How low can the lattice energy of rigid-ion SrThN₂ be, over all crystal structures?

Ions are modelled as classical hard spheres with central point charges: Sr²⁺ of radius 1.2 Å, Th⁴⁺ of radius 1.05 Å and N³⁻ of radius 1.45 Å. Two ions that don't overlap have the energy Z_i Z_j/r, with r in Å, so the unit is e²/(4πε₀ Å), about 14.4 eV. The radii only define a model, which needn't reproduce a real compound. Bound E₀, the infimum of the Ewald energy per formula unit over all periodic arrangements with the composition SrThN₂, at any density and with any cell.

Bounds are rounded outwards (lower ones down, upper ones up). Gaps come from the printed bounds.

Onsager spreads each charge over its ion's surface. By Newton's theorem no pair energy changes, and the total with the self-energies Z²/(2R) is a nonnegative field energy. So E₀ ≥ −(4/1.2 + 16/1.05 + 18/1.45)/2 ≈ −(3.3333 + 15.2381 + 12.4138)/2 ≥ −15.50. Shells of like sign may overlap, since that only lowers their repulsion. So the cations' shells can grow by δ if the anions' shrink by δ. The best δ solves 4/(1.2 + δ)² + 16/(1.05 + δ)² = 18/(1.45 − δ)², and δ = 0.22 gives E₀ ≥ −(4/1.42 + 16/1.27 + 18/1.23)/2 ≈ −(2.8169 + 12.5984 + 14.6341)/2 ≥ −15.03.

The contact distances are Sr–Sr 2.4, Sr–Th 2.25, Sr–N 2.65, Th–Th 2.1, Th–N 2.5, N–N 2.9, and the radius ratios are 0.83 and 0.72. Each structure type (or its antitype) below has its free parameters tuned within a range and is shrunk until ions touch. Only the nearest shells are listed.
type | N around Sr | N around Th | touching, to 0.5% | volume (Å³) | E, at most
α-NaFeO₂ (c/a = 4.67) | 6 at 2.65, 2 at 4.18 | 6 at 2.50, 8 at 4.45–4.46 | Sr–N, Th–N | 68.2 | −12.853
γ-LiFeO₂ (c/a = 1.95) | 6 at 2.65, 8 at 4.51 | 2 at 2.51, 4 at 2.65 | Sr–N, Th–N | 72.5 | −12.499
chalcopyrite (c/a = 2.1) | 4 at 2.65, 4 at 4.75 | 4 at 2.50, 4 at 4.83 | Sr–N, Th–N | 105 | −12.034
The first is R-3m (hexagonal axes) with a = 3.698 and c/a = 4.669, Sr at (0, 0, 0), Th at (0, 0, 1/2), N at (0, 0, 0.242).
The α-NaFeO₂ type lies 2.177 above the better smearing bound. No shells overlap in it, so all of that is field energy.

More generally, replace each pair energy by a smooth h_ij(r) that is no larger beyond contact. If the matrix of Fourier transforms ĥ_ij(k) is positive semidefinite, the sum of h over all pairs and self-pairs is a sum of squares over k, so E₀ ≥ −[h_SrSr(0) + h_ThTh(0) + 2h_NN(0)]/2. A semidefinite program takes h_ij as a Gaussian-smoothed pair energy plus a polynomial in r² times a Gaussian, and interval arithmetic verifies it. Its dual is the relaxed optimum, a set of neighbour shells (uncertified, and counted only above 0.02 neighbours) that no crystal need have. Gaps are relative to the best lattice energy found.
method | N touching Sr | N touching Th | h_SrSr(0), h_ThTh(0), h_NN(0) | lower bound | gap | seconds (per Gaussian width)
ionic radii | – | – | 3.333, 15.238, 6.207 | −15.50 | 21% | –
shifted radii | – | – | 2.817, 12.598, 7.317 | −15.03 | 17% | –
degree 3 | 4.41 | 10.3 | 2.5982, 11.4740, 6.5580 | −13.595 | 5.8% | 1.2
degree 7 | 4.31 | 9.61 | 2.533, 11.292, 6.510 | −13.423 | 4.4% | 1.7
degree 15 | 4.29 | 9.46 | 2.523, 11.268, 6.507 | −13.403 | 4.3% | 3.0
degree 23 | 4.29 | 9.46 | 2.5222, 11.2664, 6.5079 | −13.403 | 4.3% | 6.9
So −13.403 ≤ E₀ ≤ −12.853.

nearest shells | relaxed optimum | α-NaFeO₂ type
Sr around Sr | 10.9 at 6.52, 0.12 at 7.23 | 6 at 3.70, 6 at 6.14
Th around Sr | 4.67 at 3.48, 5.42 at 4.98 | 6 at 3.58, 6 at 5.15
N around Sr | 4.29 at 2.65, 12.4 at 5.00 | 6 at 2.65, 2 at 4.18
Th around Th | 8.36 at 3.29, 10.2 at 4.80 | 6 at 3.70, 6 at 6.14
N around Th | 9.46 at 2.50, 27.4 at 4.82 | 6 at 2.50, 8 at 4.45–4.46
N around N | 10 at 3.21, 14.7 at 4.76 | 3 at 3.37, 6 at 3.70
Without the hard cores between like charges, the gap grows by less than a hundredth of itself.